Quantum bond vibrations in a C₁₇H₁₃⁻ skeleton with one six-membered ring, one seven-membered ring and one eight-membered ring

In a Su–Schrieffer–Heeger model without Coulomb terms, 18 π electrons in all, each of spin ½, move on 17 carbon atoms, bonded along 1–2–3–4–5–6–7–8–9–4, 1–17–16–15–5, 7–14–13–12–11–10–8. The one-electron matrix h has −t on each of the 19 bonds, and each t is the coordinate of its own untruncated oscillator, with the potential (t − 1)²/κ and the quantum ω. In units of an unstrained bond's hopping, κ = 1 and ω = 0.2. Enclose the ground energy E, counted from the free oscillators' zero-point energy.

Bounds are rounded outwards (lower ones down, upper ones up), and both terms of a bond's energy are rounded so as to lower it. The tables' gaps come from the printed numbers.

At t = 1, det(x + h) = (x + 1)(x − 2)(x⁷ − 2x⁶ − 6x⁵ + 11x⁴ + 9x³ − 15x² − x + 1)(x⁸ + 3x⁷ − 4x⁶ − 15x⁵ + 4x⁴ + 22x³ − 8x − 1). The occupied Hückel levels are −2.397, −2.000, −1.654, −1.559, −1.326, −1.320, −0.770, −0.248, 0.131, which before rounding give −22.288. A Lewis structure that doubles 1–17, 3–4, 5–6, 7–14, 8–9, 10–11, 12–13, 15–16, at t = 2, gives E ≤ −8·3 = −24.

At any geometry the electrons' energy is at least −tr|X| + μ, with X = h − μ, and tr|X| ≤ tr(A + XA⁻¹X)/2 for every matrix A > 0. That is quadratic in the t's, so H lies above a set of softened harmonic oscillators. For μ = 0 and a diagonal A, each atom adds −A/2. A bond gains −ct², with c the mean of 1/A on its two atoms, and its ground energy is −c/(1 − κc) + (ω/2)(√(1 − κc) − 1).
A = 2.5, as in McClelland's bound, gives E ≥ −17·1.25 − 19(0.6667 + 0.0226) = −34.3467. Better, take A = 2.4 on the 13 atoms with two bonds and 2.8 on the four atoms with three bonds:
nine bonds of type 2–2: c = 5/12, 1 − κc = 7/12, energy −0.7143 − 0.0237
eight bonds of type 2–3: c = 65/168, 1 − κc = 103/168, energy −0.6311 − 0.0217
two bonds of type 3–3: c = 5/14, 1 − κc = 9/14, energy −0.5556 − 0.0199
So E ≥ −(13·2.4 + 4·2.8)/2 − 9·0.738 − 8·0.6528 − 2·0.5755 = −34.2154.

From above, relaxing the bonds to t = 1 + κp, with p the bond order, moves the levels to −3.71, −3.17, −2.65, −2.58, −2.18, −2.00, −1.32, −0.26, −0.005, at an elastic cost of 6.779. From the unrounded levels, that determinant gives E ≤ −29.004, and mixing in states with one phonon and one electron–hole pair gives E ≤ −29.179 (40 ms). The unrounded levels' HOMO–LUMO gap goes from 0.147 to 0.543. The tables give upper minus lower bound relative to the upper bound's gain over Hückel, here 6.891. The choice A = |X|, with μ at the Fermi level, makes the inequality exact at one geometry. At the relaxed one its diagonal is 2.04, 2.11, 1.93, 2.40, 2.40, 2.01, 2.40, 2.40, 2.01, 1.99, 2.13, 2.03, 2.13, 1.99, 1.93, 2.11, 2.04. The first two rows are worked above, and the last bound is a separate certificate with a full matrix A.
A | E ≥ | gap
a number | −34.3467 | 75%
by number of bonds | −34.2154 | 73%
|X| with every t ≈ 1.58 | no bound: the oscillators are unstable | undefined
|X| at the relaxed geometry | no bound: the oscillators are unstable | undefined
optimized (30 ms) | −30.134 | 14%

The optimized A leaves frequencies of 0.24 to 0.80 times ω. Against the determinant it loses 1.130, 27% of that in the potential's minimum and 73% in zero-point energy, while the phonon admixture gains 0.175. Uncertified:
bonds | Hückel p | relaxed t | mean t in the lower bound
1–2, 16–17 | 0.68 | 1.75 | 1.53
1–17 | 0.54 | 1.47 | 1.67
2–3, 15–16 | 0.57 | 1.51 | 1.70
3–4, 5–15 | 0.60 | 1.66 | 1.47
4–5 | 0.36 | 1.28 | 1.43
4–9, 5–6 | 0.61 | 1.59 | 1.60
6–7, 8–9 | 0.61 | 1.64 | 1.61
7–8 | 0.39 | 1.33 | 1.43
7–14, 8–10 | 0.58 | 1.57 | 1.48
10–11, 13–14 | 0.65 | 1.67 | 1.68
11–12, 12–13 | 0.63 | 1.63 | 1.58

one change | range of relaxed t | E ≥, relaxed A | E ≥, optimized A | E ≤ | gap
ω = 0.03 | as above | unstable | −29.381 | −29.034 | 5.1%
ω = 0.3 | as above | unstable | −30.529 | −29.251 | 18%
ω = 0.5 | as above | unstable | −31.248 | −29.375 | 26%
ω = 1 | as above | unstable | −32.823 | −29.619 | 44%
κ = 0.1 | 1.03 to 1.07 | −23.165 | −23.131 | −22.982 | 21%
κ = 0.2 | 1.07 to 1.14 | −24.028 | −23.938 | −23.674 | 19%
κ = 0.3 | 1.10 to 1.21 | −24.887 | −24.730 | −24.364 | 18%
κ = 1.2 | 1.29 to 2.09 | unstable | −31.672 | −30.561 | 13%
κ = 1.5 | 1.33 to 2.39 | unstable | −33.995 | −32.742 | 12%